Is there a gap in a qubit chain with the move 001 ↔ 010?

Each site of an infinite chain has the states |0⟩, |1⟩, and H = Σhᵢ, where hᵢ acts on 3 consecutive sites as P₁ + P₂, with orthogonal projectors on
P₁: |001⟩ − 2|010⟩
P₂: |100⟩
Bound Δ, the infimum of the positive spectrum over all finite defects and domain walls between zero-energy states.

All bounds are rounded outwards (lower ones down, upper ones up). The percentage width comes from the printed bounds, as does the percentage after “at least”, which is rounded down.

The moves conserve the count N(1). Up to period 3, the repeating patterns on which no term acts are 0, 1 and 011.

Upper bounds. H maps a finite defect in such patterns only to other shapes and positions of it, and any positive level among these is at least Δ (z is the Bloch phase per step, tried at ±1). A search of hundreds of defects for low levels gave these examples:
- …000 1 000… only hops, in steps of 1. On it 5H = 10 − 2z − 2z⁻¹. At z = 1 this is 6/5.
- …111 000… cannot move. On it H = 1.
- …111 00 111… and …111 010 111… form a closed class, which stays in place. On it 5H = [[6,−2], [−2,4]]. Here the lowest level is (5 − √5)/5 ≤ 0.5528.
- …000 111… reaches more than 1000 shapes. Keeping 3, 10, 40, 200, 1000 of them, always adding the narrowest neighbour (widths up to 3, 5, 7, 10, 12), and minimizing ⟨H²⟩/⟨H⟩, which ignores zero modes, gives Δ ≤ 0.0938, 0.02212, 0.0211278, 0.0211257, 0.0211257.

On 4 sites, h₁+h₂ splits the strings on which it acts into connected classes:
0001 0010 0100: [[1,−2,0], [−2,5,−2], [0,−2,9]]/5, characteristic polynomial (x − 1)(25x² − 50x + 1), eigenvalues (5 − 2√6)/5, 1, (5 + 2√6)/5
0011 0101: [[1,−2], [−2,4]]/5, eigenvalues 0, 1
1000 (and 1 more with this spectrum): 1
1001 1010: [[6,−2], [−2,4]]/5, characteristic polynomial 5x² − 10x + 4, eigenvalues (5 − √5)/5, (5 + √5)/5

On 5 sites, h₁+h₂+h₃ has these classes:
00001 00010 00100 01000: [[1,−2,0,0], [−2,5,−2,0], [0,−2,10,−2], [0,0,−2,9]]/5, characteristic polynomial (x − 1)(25x³ − 100x² + 97x − 2), eigenvalues 0.0211, 1, 1.59, 2.39
00011 00101 00110 01001 01010: [[1,−2,0,0,0], [−2,5,0,−2,0], [0,0,1,0,−2], [0,−2,0,10,−2], [0,0,−2,−2,8]]/5, characteristic polynomial (x − 1)(625x⁴ − 2500x³ + 2525x² − 250x + 4), eigenvalues 0.0199, 0.0888, 1, 1.53, …
00111 01011: [[1,−2], [−2,4]]/5, eigenvalues 0, 1
01100 (and 3 more with this spectrum): 1
10001 10010 10100: [[6,−2,0], [−2,10,−2], [0,−2,9]]/5, eigenvalues 1, 8/5, 12/5
10011 10101 (and 1 more with this spectrum): [[6,−2], [−2,4]]/5, characteristic polynomial 5x² − 10x + 4, eigenvalues (5 − √5)/5, (5 + √5)/5

Lower bounds. Let εₘ be the least nonzero level of m consecutive terms with open ends. Terms more than 2 apart commute, so their products are ≥ 0, and ‖h‖ ≤ 1. Squaring the block and adding its translates, as Knabe did, then gives Δ ≥ (mεₘ − 2²)/(m − 2), which no length below makes positive. More flexibly, a semidefinite program makes Σᵢⱼhᵢhⱼ/(m − |i − j|) − γΣhᵢ/m + Y⊗1 − 1⊗Y ≥ 0 on the block, where Y acts on the excited states of m − 1 terms, within each class of strings that they connect. Over all translates Y cancels and only distant products are missing, so H² ≥ γH and Δ ≥ γ.
m | largest matrix | εₘ ≥ | in the class of | unknowns in Y | γ | seconds
3 | 5 | 0.0199 | 00011 | 12 | fails (≈ −0.76) | 0.03
4 | 9 | 0.0199 | 000111 | 42 | 0.00922 | 0.1
5 | 14 | 0.0199 | 0001111 | 127 | 0.02034 | 0.3
6 | 28 | 0.0199 | 00011110 | 399 | 0.0211241 | 0.5
7 | 48 | 0.0199 | 000111101 | – | not run | 0.08
8 | 90 | 0.0199 | 0001111011 | – | not run | 0.1
9 | 165 | 0.0199 | 00011110110 | – | not run | 0.2

What mattered at m = 6. Each version of that inequality is limited by a worst block state (uncertified), whose products at distance 0, 1, … add up to about the best γ, in units of its energy. With Y = 0 it has 50, 2, 48, ≈0, ≈0, ≈0% of its energy on successive terms (averaged over degenerate states), whereas Y forces equal shares.
version | % of its energy in the leading parts of h | products by distance | γ
Y = 0 | P₁: 100 | 1.000, −0.043, −1.318, ≈0, ≈0, ≈0 | none
no products beyond distance 2 | P₁: 96, P₂: 4 | 1.000, −0.262, −0.752 | none
full | P₁: 64, P₂: 36 | 1.0000, −1.0615, 0.0824, 0.0002, ≈0, ≈0 | 0.0211241

So 0.0211241 ≤ Δ ≤ 0.0211257, a width of 0.0076% of the upper bound. The level ε₉ ≤ 0.0200, with 49, 51, <1, ≈0, ≈0, ≈0, ≈0, ≈0, ≈0% of its energy on successive terms (averaged over its degenerate states), lies at least 5.3% below Δ: the ends put it inside the bulk gap.